The transverse-field Ising model on an 11-site fragment of the triangular lattice, at Γ = 1

With Pauli matrices on 11 sites, H = C − Γ Σ Xᵢ and C = Σ J ZᵢZⱼ over 14 bonds:
J = −1 on 1–3, 1–4, 2–3, 2–5, 3–4, 3–5, 5–6, 6–7, 7–8, 7–9, 8–9, 9–10, 9–11, 10–11
Bound the lowest energy E₀.

Bounds are rounded outwards (lower ones down, upper ones up), and the values g(b) are rounded down before they are summed. Errors come from the printed bounds.

C is least, −14, in 2 configurations, such as all up. So −14 − 11×1 = −25 ≤ E₀ ≤ −14. Give each site half of its bonds' energy, of size at most ½Σ|J|. Xᵢ anticommutes with that, so E₀ ≥ −7×√(1² + 1²) − 2×√(1² + 1.5²) − 2×√(1² + 2²) ≥ −17.978.

No off-diagonal element is positive, so E₀ ≥ min Hψ/ψ over configurations, for any ψ > 0 (Barta). Take ψ = r^(C/2) with r = 0.64. If flipping site i raises C by 2bᵢ, then Hψ/ψ = Σ g(bᵢ) with g(b) = −b/2 − 0.64ᵇ, which is at least −2.168 at b = 4, −1.763 at 3, −1.41 at 2, −1.14 at 1, −1 at 0, −1.063 at −1, −1.442 at −2, −2.315 at −3, −3.961 at −4. The worst configuration at each value of C:
C | configurations | down spins of the worst | Hψ/ψ
−14 | 2 | {} | 2g(4) + 2g(3) + 7g(2) ≥ −17.732
−12 | 4 | {1…5} | 2g(4) + g(3) + 6g(2) + g(1) + g(0) ≥ −16.699
−10 | 26 | {1} | g(4) + 2g(3) + 6g(2) + g(0) + g(−2) ≥ −16.596
−8 | 48 | {5} | g(4) + g(3) + 6g(2) + 2g(0) + g(−3) ≥ −16.706
−6 | 132 | {3} | g(4) + g(3) + 4g(2) + g(1) + 3g(0) + g(−4) ≥ −17.672
−4 | 216 | {1,2,4,5} | g(4) + g(3) + 3g(2) + 4g(0) + g(−1) + g(−4) ≥ −17.185
−2 | 324 | {3,6} | g(4) + 3g(2) + g(1) + 3g(0) + g(−1) + g(−2) + g(−4) ≥ −17.004
0 | 432 | {3,7} | 3g(2) + g(1) + 5g(0) + g(−3) + g(−4) ≥ −16.646
2 | 378 | {3,9} | g(2) + 2g(1) + 6g(0) + 2g(−4) ≥ −17.612
4 | 324 | {1,2,4,5,9} | g(1) + 7g(0) + g(−1) + 2g(−4) ≥ −17.125
6 | 162 | {3,6,9} | 6g(0) + 2g(−1) + g(−2) + 2g(−4) ≥ −17.49
So Barta's bound is E₀ ≥ −17.732.

The eigenvector certifies −16.37987 ≤ E₀ ≤ −16.37986. It has mean X ≈ 0.45, and weight ≈ 0.55 on the 2 minima of C. Optimized Barta and Rayleigh bounds, with sizes counted after symmetry, and errors from that upper end relative to the 2.37986 that it gains below −14:
  log ψ ∝ C (1 parameter): −17.709 (56%) and −15.878 (21%)
  a weight per bond (6 parameters): −17.168 (33%) and −15.922 (19%)
  + ZᵢZⱼ at distance 2 (11 parameters): −16.731 (15%) and −16.199 (7.6%)
  + all ZᵢZⱼ (21 parameters): −16.652 (11%) and −16.316 (2.7%)
  + any function of each bᵢ (24 parameters, 0.1 s): −16.496 (4.9%) and −16.347 (1.4%)
Minimizing ⟨H⟩ subject only to ⟨O†O⟩ ≥ 0 needs no enumeration. It gives −16.769 (16%; 68 moments) with O spanned by 1 and single Paulis, −16.769 (16%; 139 moments) with bond ZZ too and −16.431 (2.1%; 786 moments, 0.4 s) with all bond strings.

The two simple lower bounds at other fields, each retuned:
Γ | anticommutation ≥ | r | Barta ≥ | E₀ ≤
0.25 | −14.29 | 0.43 | −14.39 | −14.14
3 | −36.06 | 0.8406 | −35.41 | −34.35
10 | −110.97 | 0.9502 | −110.67 | −110.36